Random pinning in a harmonic dimerized chain: the zero-point energy

Atoms of mass 1 on the infinite dimerized chain (odd and even bonds alternate) have one displacement x each. A site has 1 odd bond and 1 even bond. A bond costs ½K(x_i − x_j)², with K = 1 (odd) and 3 (even), and each site has a tether x². Independently, with probability 1/2, each tether has its stiffness multiplied by 4.
Bound the quantum ground-state energy per atom, e, with ħ = 1.

Bounds and ranges, including those in percent, are rounded outwards (lower ends down, upper ends up). Gaps and other percentages come from the printed bounds.

Let ξ = 1 or 4 be the factor on a tether's stiffness, so that ξ_k = ⟨ξᵏ⟩ = 5/2, 17/2, 65/2, 257/2. With D the force-constant matrix in mass-weighted coordinates, e = ½ tr √D per atom. This is 1.176747 to 1.176748 if every ξ = 1, and 1.716611 to 1.716612 if every ξ = 4. It is jointly concave in the ξ's and, as a trace norm, jointly convex in their square roots. By Jensen's inequality, the uniform crystal with ξ = 5/2 gives e ≤ 1.4757, and that with ξ = 9/4 = ⟨√ξ⟩² gives e ≥ 1.4310. Raising one ξ lowers D^(−1/2), and with it the slope of e in any other, so e is also concave in the probability. Two pure domains thus give e ≥ 1/2 × 1.176747 + 1/2 × 1.716611 ≥ 1.4466.

At most μ₀ = 1 mode per atom can have ω > 0. The moments μ_k = tr Dᵏ per atom are sums over closed walks on the atoms. Staying has the weight (4 + 2ξ)/m, and stepping along a bond −K/m. Using one tether j times brings a factor ξ_j:
μ₁ = 4 + 2ξ₁ = 9
μ₂ = 26 + 16ξ₁ + 4ξ₂ = 100
μ₃ = 184 + 156ξ₁ + 48ξ₂ + 8ξ₃ = 1242
μ₄ = 1334 + 1472ξ₁ + 544ξ₂ + 80ξ₁² + 128ξ₃ + 16ξ₄ = 16354

Now 2e sums ω over the modes, and μ_k sums ω²ᵏ. By Hölder's inequality, e ≤ ½√(μ₀μ₁) ≤ 1.5000 and e ≥ ½√(μ₁³/μ₂) ≥ 1.3499. Polynomials that are nonnegative for ω ≥ 0 and have no odd power beyond ω, summed over the modes, do better:
(ω − 2)²(ω − 4)²(ω² + 12ω + 44) = ω⁶ − 48ω⁴ + 1200ω² − 3456ω + 2816 ≥ 0, so 6912e ≤ 2816μ₀ + 1200μ₁ − 48μ₂ + μ₃, or e ≤ 1.4552.
ω(ω − 3)²(ω − 4)²(61ω³ + 854ω² + 4309ω + 8232) = 61ω⁸ − 3194ω⁶ + 64621ω⁴ − 762480ω² + 1185408ω ≥ 0, so 2370816e ≥ 762480μ₁ − 64621μ₂ + 3194μ₃ − 61μ₄, or e ≥ 1.4212.

Such polynomials with n double roots need the moments up to μ_2n, and the best roots are Gauss nodes. The moments are exact, from an expansion in the fluctuations of ξ with the listed number of terms.
n | μ_2n/μ_(2n−1) | terms | e ≥ | e ≤ | gap/upper bound | seconds from n − 1 to n
2 | 13.2 | 10 | 1.4347 | 1.4524 | 1.2% | 0.002
3 | 13.9 | 22 | 1.44711 | 1.44978 | 0.18% | 0.002
4 | 14.3 | 44 | 1.44891 | 1.44953 | 0.043% | 0.003
5 | 14.5 | 84 | 1.449418 | 1.449478 | 0.0041% | 0.003
6 | 14.7 | 155 | 1.449462 | 1.449476 | 0.00097% | 0.003
7 | 14.8 | 278 | 1.449471 | 1.449475 | 0.00028% | 0.005
In all, 1.449471 ≤ e ≤ 1.449475.

The random mixture lies 0.192% to 0.194% above two pure domains. At other probabilities, with n = 15:
probability | μ₁ | μ₂ | e ≥ | e ≤ | excess over domains
0.1 | 6.6 | 56.8 | 1.231760 | 1.231761 | 0.083% to 0.084%
0.25 | 7.5 | 73 | 1.313835 | 1.313836 | 0.161% to 0.162%
0.75 | 10.5 | 127 | 1.583716 | 1.583717 | 0.130% to 0.132%
0.9 | 11.4 | 143.2 | 1.663612 | 1.663613 | 0.059% to 0.060%